The π population of C2 in pentalene from energy bounds alone

Pentalene, C₈H₆, has the SMILES C1=CC2=CC=CC2=C1, whose order numbers its heavy atoms. It is held planar, with these (y, z) in Å and their images under (y, z) → (−y, −z): C1 (−0.07, 2.17), C2 (−1.18, 1.40), C3 (−0.73, 0), C4 (−1.14, −1.30). Hydrogens lie on the outer bisectors, with C–H = 1.09 Å. Ĥ is the Coulomb Hamiltonian of 8 π electrons (46 more are frozen) in 8 orbitals: π₁² π₂² π₃² π₄² of Hartree–Fock (RHF) in cc-pVDZ, and the 4 virtual π combinations closest to the STO-3G space. Its rounded integrals define a finite-basis problem, not the continuum one. Energies are in mEh, with totals counted from E(RHF) = −306.369 Eh. The Fock levels are π₁ −526 (21% each on C3 and C7), π₂ −411 (25% each on C1 and C5), π₃ −328 (24% each on C4 and C8), π₄ −273 (19% each on C1 and C5), π₅ 106 (21% each on C4 and C8), π₆ 315 (25% each on C1 and C5), π₇ 404 and π₈ 419 (32% each on C3 and C7). Percentages are uncertified weights of orbitals on atoms and, below, of vectors in excitations i → a of the RHF determinant (only the largest are listed).

ψ is the lowest of 900 ¹Ag states (in C₂h), and A is the π population of C2, the number of electrons in its atomic orbital, averaged over its C₂h images. Operators are projected on these states. Atomic orbitals are the valence STO-3G functions, projected on the active orbitals and Löwdin-orthogonalized. Enclose ⟨A⟩ in ψ from the concavity of the lowest energy of Ĥ + λA, using a sharp floor under the second level and these trial states, found anew at each λ in fixed orbitals: configuration interaction truncated by excitation rank. Bounds are rounded outwards. Widths are taken from the printed bounds; other table entries, intermediate steps and diagnostics use unrounded values.

As exceptions, the worked example's bounds on ⟨A⟩, its δ, each λ* and ratios quoted in the text come from the printed numbers. The Ritz bound U is rounded up, and Temple's L down.

Shell by shell, RHF gives 2×0.0926 (π₁) + 2×0.1880 (π₂) + 2×0.0810 (π₃) + 2×0.1356 (π₄) ≈ 0.994. A's spectrum lies between A₋ = 0 and A₊ = 2. With ψ as a trial state, the lowest ¹Ag level of Ĥ + λ(A − 0.99) obeys E₀(λ) ≤ E₀(0) + λ(⟨A⟩ − 0.99). So ⟨A⟩ is enclosed by a Ritz bound U ≥ E₀(0) and Temple's L = E − σ²/(β − E) ≤ E₀(±λ), where E and σ are a trial state's mean energy and spread. β is the second level (at λ = 0, 60% π₄ → π₅) rounded down, and is proved by an untimed Cholesky factorization after lifting the lowest state. λ is in mEh.

CISDTQ5 (819 functions) has U = −104.01. At λ = 100, L = −105.833 − 23.178²/(48 + 105.833) ≈ −109.33, so ⟨A⟩ ≥ 0.99 + (−109.33 + 104.01)/100 ≈ 0.93. At λ = −100, L = −109.410 − 23.117²/(62 + 109.410) ≈ −112.53, so ⟨A⟩ ≤ 0.99 + (−104.01 + 112.53)/100 ≈ 1.08.
λ | E | σ | β | L | ⟨A⟩
−500 | −204.46 | 12.6 | −24 | −205.35 | ≤ 1.20
−200 | −122.00 | 21.3 | 57 | −124.53 | ≤ 1.10
−100 | −109.41 | 23.1 | 62 | −112.53 | ≤ 1.08
−50 | −105.81 | 23.6 | 61 | −109.16 | ≤ 1.10
−20 | −104.52 | 23.8 | 59 | −107.98 | ≤ 1.19
0 | −104.01 | 23.8 | 58 | −107.51 | –
20 | −103.80 | 23.8 | 57 | −107.32 | ≥ 0.82
50 | −104.01 | 23.7 | 54 | −107.56 | ≥ 0.91
100 | −105.83 | 23.2 | 48 | −109.33 | ≥ 0.93
200 | −115.05 | 21.3 | 31 | −118.16 | ≥ 0.91
500 | −190.26 | 11.7 | −53 | −191.26 | ≥ 0.81

Summed over excited states, the uncertified curvature −E₀″(0) is χ = 2×0.0882²/163 (60% π₄ → π₅) + 2×0.182²/473 (42% π₄ → π₇) + 2×0.135²/546 (23% π₃ → π₈) + 2×0.130²/580 (24% π₂ → π₈) + … ≈ 0.000717. If the uncertainty δ = U − L(0) = 3.50 and χ stayed constant, ±λ would give a width of 2δ/λ + χλ, which is least, 0.14, at λ* = √(7.00/0.000717) ≈ 99. Of the actual 0.15, rounding aside, about 52% comes from curvature, 44% from the errors of L and the rest from the error of U.

For each trial space, trying round λ in a range set by λ*, the excitation gap and A's spread, and with the width in units of 0.0138, the distance from RHF's 0.9943 to the uncertified true 1.0081:
trial | dimension | ms each | δ | λ* | best λ tried | lower | upper | width
RHF | 1 | <0.1 | 1300 | 1900 | ±200 | A₋ | A₊ | 140
CISD | 81 | 0.5 | 82 | 480 | ±500 | 0.4 | 1.5 | 80
CISDT | 289 | 4 | 76 | 460 | ±500 | 0.71 | 1.28 | 41
CISDTQ | 611 | 22 | 4.5 | 110 | ±100 | 0.92 | 1.10 | 13
CISDTQ5 | 819 | 52 | 3.5 | 99 | ±100 | 0.93 | 1.08 | 11
CISDTQ56 | 891 | 66 | 0.065 | 13 | ±10 | 0.997 | 1.019 | 1.6

From CISDTQ5 to CISDTQ56, δ shrinks 54-fold and the width 6.8-fold. The RHF value, 0.9943, is first excluded by CISDTQ56, and that proves that correlation in this space raises ⟨A⟩ by 0.002 to 0.025. Of the uncertified shift, 0.0138, changes of occupation (chiefly π₂ −0.068, π₃ −0.093, π₄ −0.103, π₅ +0.140 and π₆ +0.067) supply 0.0008. The other 0.0130 is off-diagonal, A_pq times the density matrix, with its largest terms from π₄–π₅ (2×0.129×0.0621 ≈ 0.016), π₃–π₆ (2×0.113×(−0.0303) ≈ −0.0068) and π₄–π₇ (2×0.142×(−0.0126) ≈ −0.0036).